The saturation field of the spin-½ Heisenberg kagome strip

Each cell n ∈ ℤ has spins aₙ, bₙ, cₙ, dₙ and fₙ of length ½ (ħ = 1), and

H = H₀ − h Sᶻ_total, with H₀ = Σₙ [aₙ·cₙ + bₙ·cₙ + cₙ·dₙ + cₙ·fₙ + aₙ·dₙ + bₙ·fₙ + 2 (dₙ·aₙ₊₁ + fₙ·bₙ₊₁)].

Bracket h_sat, the least h at which the polarized state is a ground state.

Upper bounds are rounded up.

The polarized state has ⟨H₀⟩ = 6 × 1/4 + 2 × 2 × 1/4 = 2.5 per cell. A magnon (one spin lowered by a step) of momentum k costs an eigenvalue of h + T, where the Hermitian matrix T has

T_aa = −2, T_bb = −2, T_cc = −2, T_dd = −2, T_ff = −2, T_ab = 0, T_ac = 0.5, T_ad = 0.5 + e^(−ik), T_af = 0, T_bc = 0.5, T_bd = 0, T_bf = 0.5 + e^(−ik), T_cd = 0.5, T_cf = 0.5, T_df = 0.

With u = cos k, det(h + T) = (h² − 4h − u + 2.75)(h³ − 6h² − uh + 9.75h + 3u − 3). This is h(h − 2.5)(h − 0.5)(h − 3.5)² at k = 0 and (h − 2.5)(h − 1.5)²(h² − 4.5h + 4) at k = π. Over all k, the largest root in h occurs at k = 0. Below it a magnon lowers the energy, so h_sat ≥ h₁ = 3.5, where det(h + T) = 0.5(u − 1)².

For each spin let ν = ½ − Sᶻ and β = S⁺. Then, summing the quadratic form over sites, H = const + β†(h + T)β + V, with

V = Σₙ [ν(aₙ)ν(cₙ) + ν(bₙ)ν(cₙ) + ν(cₙ)ν(dₙ) + ν(cₙ)ν(fₙ) + ν(aₙ)ν(dₙ) + ν(bₙ)ν(fₙ) + 2 [ν(dₙ)ν(aₙ₊₁) + ν(fₙ)ν(bₙ₊₁)]].

Every part is nonnegative at h₁, so h_sat = h₁ exactly.

For comparison, H is the sum of the translates of

K = a₁·c₁ + b₁·c₁ + c₁·d₁ + c₁·f₁ + a₁·d₁ + b₁·f₁ + 2 (d₁·a₂ + f₁·b₂) − h[(1/2) (aᶻ₁ + aᶻ₂ + bᶻ₁ + bᶻ₂) + cᶻ₁ + dᶻ₁ + fᶻ₁],

whose polarized state lies below all its states with 1, 2, 3 and 4 magnons beyond h ≈ 3.61803, 3.593, 3.140 and 2.713 respectively (no larger number needs more than the highest of these), so h_sat ≤ 3.619. Adding to K the best terms that cancel between translates gives 3.50001.

With coupling g on dₙ·aₙ₊₁ + fₙ·bₙ₊₁, the cluster d₁…b₃ confirms each h₁ as h_sat to 0.00001:

g | h₁ | reached at
−2 | 2.5 | k = 0
0.5 | (3 + √5)/2 ≈ 2.6180 | k = π
1 | (7 + √17)/4 ≈ 2.7808 | k = π
3 | 4.5 | k = 0
4 | 5.5 | k = 0
6 | 7.5 | k = 0